Random isotopes in a harmonic simple orthorhombic lattice: the zero-point energy

Atoms of mass 1 on the infinite simple orthorhombic lattice have one displacement x each. A site has 2 a-axis bonds, 2 b-axis bonds and 2 c-axis bonds. A bond costs ½K(x_i − x_j)², with K = 2 (a-axis), 1 (b-axis) and 6 (c-axis). Independently, with probability 1/5, each atom has its mass multiplied by 3.
Bound the quantum ground-state energy per atom, e, with ħ = 1.

Bounds and ranges, including those in percent, are rounded outwards (lower ends down, upper ends up). Gaps and other percentages come from the printed bounds.

Let ξ = 1 or 1/3 be the factor on an atom's inverse mass, so that ξ_k = ⟨ξᵏ⟩ = 13/15, 37/45, 109/135, 65/81. With D the force-constant matrix in mass-weighted coordinates, e = ½ tr √D per atom. This is 2.03829 to 2.03841 if every ξ = 1, and 1.17681 to 1.17688 if every ξ = 1/3. It is jointly concave in the ξ's and, as a trace norm, jointly convex in their square roots. By Jensen's inequality, the uniform crystal with ξ = 13/15 gives e ≤ 1.8977, and that with ξ = 0.838 ≤ ⟨√ξ⟩² gives e ≥ 1.8659. The latter is also the energy of two pure domains, up to rounding.

At most μ₀ = 1 mode per atom can have ω > 0. The moments μ_k = tr Dᵏ per atom are sums over closed walks on the atoms. Staying has the weight 18/m, and stepping along a bond −K/m. Using one atom j times brings a factor ξ_j:
μ₁ = 18ξ₁ = 15.6
μ₂ = 324ξ₂ + 82ξ₁² = 73798/225
μ₃ = 5832ξ₃ + 4428ξ₁ξ₂ = 7864.16
μ₄ = 104976ξ₄ + 106272ξ₁ξ₃ + 55762ξ₂² + 8196ξ₁²ξ₂ + 1472ξ₁⁴ ≈ 202194.2

Now 2e sums ω over the modes, and μ_k sums ω²ᵏ. By Hölder's inequality, e ≤ ½√(μ₀μ₁) ≤ 1.9749 and e ≥ ½√(μ₁³/μ₂) ≥ 1.7010. Polynomials that are nonnegative for ω ≥ 0 and have no odd power beyond ω, summed over the modes, do better:
(ω − 3)²(ω − 5)²(ω² + 16ω + 79) = ω⁶ − 83ω⁴ + 3811ω² − 15360ω + 17775 ≥ 0, so 30720e ≤ 17775μ₀ + 3811μ₁ − 83μ₂ + μ₃, or e ≤ 1.8838.
ω(ω − 3)²(ω − 5)²(79ω³ + 1264ω² + 7201ω + 15360) = 79ω⁸ − 5597ω⁶ + 145549ω⁴ − 2066175ω² + 3456000ω ≥ 0, so 6912000e ≥ 2066175μ₁ − 145549μ₂ + 5597μ₃ − 79μ₄, or e ≥ 1.8136.

Such polynomials with n double roots need the moments up to μ_2n, and the best roots are Gauss nodes. The moments are exact, from an expansion in the fluctuations of ξ with the listed number of terms.
n | μ_2n/μ_(2n−1) | terms | e ≥ | e ≤ | gap/upper bound | seconds from n − 1 to n
2 | 25.7 | 780 | 1.823 | 1.883 | 3.2% | 0.004
3 | 27.7 | 6588 | 1.8520 | 1.8717 | 1.1% | 0.01
4 | 28.9 | 52116 | 1.8613 | 1.8693 | 0.43% | 0.09
5 | 29.7 | 399756 | 1.8647 | 1.8686 | 0.21% | 1
6 | 30.3 | 3027768 | 1.86613 | 1.86819 | 0.11% | 11
In all, 1.86613 ≤ e ≤ 1.86819.

The random mixture lies 0.001% to 0.118% above two pure domains, so zero-point motion strictly favours demixing. At other probabilities, with n = 5 or the domains for the lower bound:
probability | μ₁ | μ₂ | e ≥ | e ≤ | excess over domains
0.1 | 16.8 | 82492/225 | 1.95214 (domains) | 1.95381 | at most 0.086%
0.25 | 15 | 5561/18 | 1.82292 (domains) | 1.82577 | at most 0.16%
0.5 | 12 | 1948/9 | 1.6075 (domains) | 1.6112 | at most 0.23%
0.75 | 9 | 128.5 | 1.39218 (domains) | 1.39518 | at most 0.22%
0.9 | 7.2 | 77.92 | 1.26295 (domains) | 1.26477 | at most 0.15%